Bounding H² instead of H: a cluster–Ising model on a triangle

Each site has a spin ½ with Pauli matrices X, Y, Z, and a string is a product of these. Enclose the lowest eigenvalue E₀ of
  (a) H = −2X₁Z₂Z₃ − 2Z₁X₂Z₃ − 2Z₁Z₂X₃ + Z₁Z₂ + Z₁Z₃ + Z₂Z₃
  (b) H = −X₁Z₂Z₃ − Z₁X₂Z₃ − Z₁Z₂X₃ − Z₁Z₂ − Z₁Z₃ − Z₂Z₃

Bounds are rounded outwards (lower ones down, upper ones up). Percentages come from the rounded numbers as printed.

(a) A sum Σ aP of mutually anticommuting strings squares to Σ a², so it is at least −√(Σ a²). Splitting the terms into such groups,
  Z₁Z₂ − 2Z₁X₂Z₃ ≥ −√(1 + 4) = −√5
  −2Z₁Z₂X₃ + Z₂Z₃ ≥ −√(4 + 1) = −√5
  Z₁Z₃ − 2X₁Z₂Z₃ ≥ −√(1 + 4) = −√5
and E₀ ≥ −3√5 ≥ −6.7083.

In H², only commuting pairs leave cross terms:
  2(−2X₁Z₂Z₃)(−2Z₁X₂Z₃) = 8Y₁Y₂
  2(−2X₁Z₂Z₃)(−2Z₁Z₂X₃) = 8Y₁Y₃
  2(−2X₁Z₂Z₃)(Z₂Z₃) = −4X₁
  2(−2Z₁X₂Z₃)(−2Z₁Z₂X₃) = 8Y₂Y₃
  2(−2Z₁X₂Z₃)(Z₁Z₃) = −4X₂
  2(−2Z₁Z₂X₃)(Z₁Z₂) = −4X₃
  2(Z₁Z₂)(Z₁Z₃) = 2Z₂Z₃
  2(Z₁Z₂)(Z₂Z₃) = 2Z₁Z₃
  2(Z₁Z₃)(Z₂Z₃) = 2Z₁Z₂
So H² = 15 + 8Y₁Y₂ + 8Y₁Y₃ − 4X₁ + 8Y₂Y₃ − 4X₂ − 4X₃ + 2Z₂Z₃ + 2Z₁Z₃ + 2Z₁Z₂. Shifting H cancels Z₂Z₃, Z₁Z₃ and Z₁Z₂: (H − 1)² = 16 + 8Y₁Y₂ + 8Y₁Y₃ − 4X₁ + 4X₁Z₂Z₃ + 8Y₂Y₃ − 4X₂ + 4Z₁X₂Z₃ − 4X₃ + 4Z₁Z₂X₃.

Grouping again,
  −4X₁ + 8Y₁Y₂ ≤ √(16 + 64) = 4√5
  −4X₂ + 8Y₂Y₃ ≤ √(16 + 64) = 4√5
  −4X₃ + 8Y₁Y₃ ≤ √(16 + 64) = 4√5
  4Z₁Z₂X₃ + 4Z₁X₂Z₃ + 4X₁Z₂Z₃ ≤ 12 (term by term)
Thus (H − 1)² ≤ 28 + 12√5 and E₀ ≥ −6.405.

For an upper bound, take the state (unnormalized, with Z = 1 on ↑):
  2|↑↑↑⟩ + 3|↑↑↓⟩ + 3|↑↓↑⟩ − 3|↑↓↓⟩ + 3|↓↑↑⟩ − 3|↓↑↓⟩ − 3|↓↓↑⟩ − 2|↓↓↓⟩ on sites 1, 2 and 3, with ⟨Z₁Z₂⟩ = ⟨Z₁Z₃⟩ = ⟨Z₂Z₃⟩ = −5/31, ⟨X₁Z₂Z₃⟩ = ⟨Z₁X₂Z₃⟩ = ⟨Z₁Z₂X₃⟩ = 30/31
This gives ⟨H⟩ = −2·(30/31) − 2·(30/31) − 2·(30/31) − 5/31 − 5/31 − 5/31 = −195/31 ≤ −6.2903.

Hence −6.405 ≤ E₀ ≤ −6.2903, a gap of 1.8% of the trial energy's depth below the spectrum's mean (at 0). Numerically (uncertified) E₀ ≈ −6.2915, so the lower bound has 99% of the slack.

(b) Grouping the terms,
  −Z₁Z₂ − Z₁X₂Z₃ ≥ −√(1 + 1) = −√2
  −Z₁Z₂X₃ − Z₂Z₃ ≥ −√(1 + 1) = −√2
  −Z₁Z₃ − X₁Z₂Z₃ ≥ −√(1 + 1) = −√2
and E₀ ≥ −3√2 ≥ −4.2427.

The cross terms are
  2(−X₁Z₂Z₃)(−Z₁X₂Z₃) = 2Y₁Y₂
  2(−X₁Z₂Z₃)(−Z₁Z₂X₃) = 2Y₁Y₃
  2(−X₁Z₂Z₃)(−Z₂Z₃) = 2X₁
  2(−Z₁X₂Z₃)(−Z₁Z₂X₃) = 2Y₂Y₃
  2(−Z₁X₂Z₃)(−Z₁Z₃) = 2X₂
  2(−Z₁Z₂X₃)(−Z₁Z₂) = 2X₃
  2(−Z₁Z₂)(−Z₁Z₃) = 2Z₂Z₃
  2(−Z₁Z₂)(−Z₂Z₃) = 2Z₁Z₃
  2(−Z₁Z₃)(−Z₂Z₃) = 2Z₁Z₂
So H² = 6 + 2Y₁Y₂ + 2Y₁Y₃ + 2X₁ + 2Y₂Y₃ + 2X₂ + 2X₃ + 2Z₂Z₃ + 2Z₁Z₃ + 2Z₁Z₂.

Grouping again,
  2X₁ + 2Z₁Z₂ + 2Y₁Y₃ ≤ √(4 + 4 + 4) = 2√3
  2X₂ + 2Y₁Y₂ + 2Z₂Z₃ ≤ √(4 + 4 + 4) = 2√3
  2X₃ + 2Z₁Z₃ + 2Y₂Y₃ ≤ √(4 + 4 + 4) = 2√3
Thus H² ≤ 6 + 6√3 and E₀ ≥ −4.0488.

For an upper bound, take the state:
  3|↑↑↑⟩ + |↑↑↓⟩ + |↑↓↑⟩ − |↑↓↓⟩ + |↓↑↑⟩ − |↓↑↓⟩ − |↓↓↑⟩ − 3|↓↓↓⟩ on sites 1, 2 and 3, with ⟨Z₁Z₂⟩ = ⟨Z₁Z₃⟩ = ⟨Z₂Z₃⟩ = ⟨X₁Z₂Z₃⟩ = ⟨Z₁X₂Z₃⟩ = ⟨Z₁Z₂X₃⟩ = 2/3
This gives ⟨H⟩ = −2/3 − 2/3 − 2/3 − 2/3 − 2/3 − 2/3 = −4.

Hence −4.0488 ≤ E₀ ≤ −4, a gap of 1.2% of the trial energy's depth below the spectrum's mean (at 0). Numerically E₀ ≈ −4.0000, so the lower bound has all of the slack.